Band bottom of a hexagonal array of quantum dots with space group P3̄m1

A particle in the infinite continuum has H = −∇²/(4π²) + V. The cell is spanned by two unit vectors 120° apart and a perpendicular one of length 1. With centres in fractional coordinates, V = −2.5 in balls of radius 0.19 centred at (1/3, 2/3, 1/3) and (2/3, 1/3, 2/3); and V = 0 elsewhere. Bound its least energy E₀.

Bounds are rounded outwards (lower ones down, upper ones up), and each term in a sum's upper bound is rounded up. Percentage widths come from the printed numbers.

The balls fill f = 2×(4π/3)×0.19³/(√3/2) ≈ 0.06635 of the cell. So ⟨V⟩ ≈ −0.1659, its variance is σ² ≈ 0.3872, and −2.5 ≤ E₀ ≤ −0.165. Wave vectors are listed in the reciprocal basis, so exp(2πi G·r) is periodic for integers G = (h, j, l), and |G|² = (4/3)[h² + hj + j² + 0.75l²]. The ground state is periodic, and every wave but the constant has kinetic energy t = |G|² ≥ 1. Temple's bound fails, since 1 − 2.5 doesn't exceed ⟨V⟩. Capping all those t at 1 lowers H to 1 + V minus the projector on the constant. So E is a lower bound if 1 + V − E is positive, with harmonic mean at least 1. At E = −1.604 that mean is 1/(0.06635/0.104 + 0.93365/2.604) ≈ 1.0035.

The Fourier coefficients are V(G) = V f F S, where F = 3(sin x − x cos x)/x³ at x = 2π|G| × radius, and S is the mean of exp(−2πi G·r) over the centres. Let w sum |V(G)|² over a set of equivalent G, so that by Parseval the w total σ². Off the constant, H ≥ t − 2.5, so by the Schur complement any E below −1.5 with Σ w/(t − 2.5 − E) ≤ ⟨V⟩ − E is a lower bound. Try E = −1.51, with F and w calculated from unrounded values:

G | count | t | x | F | S | w | w/(t − 0.99) ≤
(0, 0, 1) | 2 | 1 | 1.19 | 0.865 | −0.5 | 0.0102832 | 1.0284
(1, 0, 0) | 6 | 4/3 | 1.38 | 0.822 | −0.5 | 0.02792 | 0.0814
(1, 0, 1) | 6 | 7/3 | 1.82 | 0.705 | −0.5 | 0.02049 | 0.0153
(0, 1, 1) | 6 | 7/3 | 1.82 | 0.705 | 1 | 0.08196 | 0.0611
(1, 1, 0) | 6 | 4 | 2.39 | 0.535 | 1 | 0.04717 | 0.0157
(0, 0, 2) | 2 | 4 | 2.39 | 0.535 | −0.5 | 0.00393 | 0.0014
(1, 1, 1) | 12 | 5 | 2.67 | 0.447 | −0.5 | 0.0165 | 0.0042
(2, 0, 0) | 6 | 16/3 | 2.76 | 0.420 | −0.5 | 0.00727 | 0.0017
(1, 0, 2) | 6 | 16/3 | 2.76 | 0.420 | 1 | 0.02906 | 0.0067
(0, 1, 2) | 6 | 16/3 | 2.76 | 0.420 | −0.5 | 0.00727 | 0.0017

The remaining 0.1353, or 35% of σ², has t ≥ 19/3 and adds at most 0.0254. The total, 1.2430, is under ⟨V⟩ − E ≥ 1.3441, so E₀ ≥ −1.51, which beats −1.604.

In real space, cut out a ball of radius 0.333 around each dot, with a free (Neumann) wall, which can only lower the energy. These don't overlap, and H ≥ 0 between them. At E = −0.674 the radial solution sin(qr)/r has q ≈ 8.490, no node, and u′/u ≈ −5.62 at r = 0.19. The outer solution, with decay rate 5.158 and no slope at the wall, has the lower value −5.63 there. Joined, they make a positive u with Hu ≥ Eu, so E₀ ≥ −0.674, which is better than −1.51.

Now keep all waves below t = Λ, and write [g] for a function's matrix in them. Schur's bound subtracts ([V²] − [V]²)/(Λ − 2.5 − E) from [V]. Capping the kinetic energy at Λ replaces [V] by [1/(Λ + V − E)]⁻¹ − Λ + E, since a positive g is at least [1/g]⁻¹. Either way, E is a lower bound if t plus that matrix has no eigenvalue below E.

waves | Λ | Ritz (upper) | Schur | capped | width/(⟨V⟩ − E₀) | time
1 | 1 | −0.16 | −1.75 | −1.61 | 659% | 3 ms
21 | 4 | −0.27 | −0.65 | −0.52 | 114% | 4 ms
59 | 19/3 | −0.349 | −0.471 | −0.435 | 39% | 7 ms
145 | 12 | −0.380 | −0.407 | −0.404 | 11% | 21 ms
405 | 25 | −0.3832 | −0.3927 | −0.3922 | 4.1% | 0.2 s
1057 | 44 | −0.3859 | −0.3893 | −0.3892 | 1.5% | 3.2 s

So −0.3892 ≤ E₀ ≤ −0.3859. The table's percentages take ⟨V⟩ − E₀ as 0.22. From 145 waves on, the width falls about as Λ^−1.5. The Ritz state has kinetic energy 0.38, and 31% of its weight in the balls, which fill 6.6%.

Second-order perturbation theory has Σw/t ≈ 0.0103 + 0.0209 + 0.0088 + 0.0351 + 0.0118 + 0.0010 + 0.0033 + 0.0014 + 0.0054 + 0.0014, plus at most 0.0214. Its energy, in [−0.287, −0.265], is provably too high.

At other strengths:

V scaled by | ⟨V⟩ | capped, one wave | E₀ from 405 waves
−1 | 0.166 | 0.048 | [0.0989, 0.1005]
0.25 | −0.041 | −0.090 | [−0.0495, −0.0492]
1 | −0.166 | −1.604 | [−0.3922, −0.3832]
4 | −0.664 | −9.074 | [−5.92, −5.76]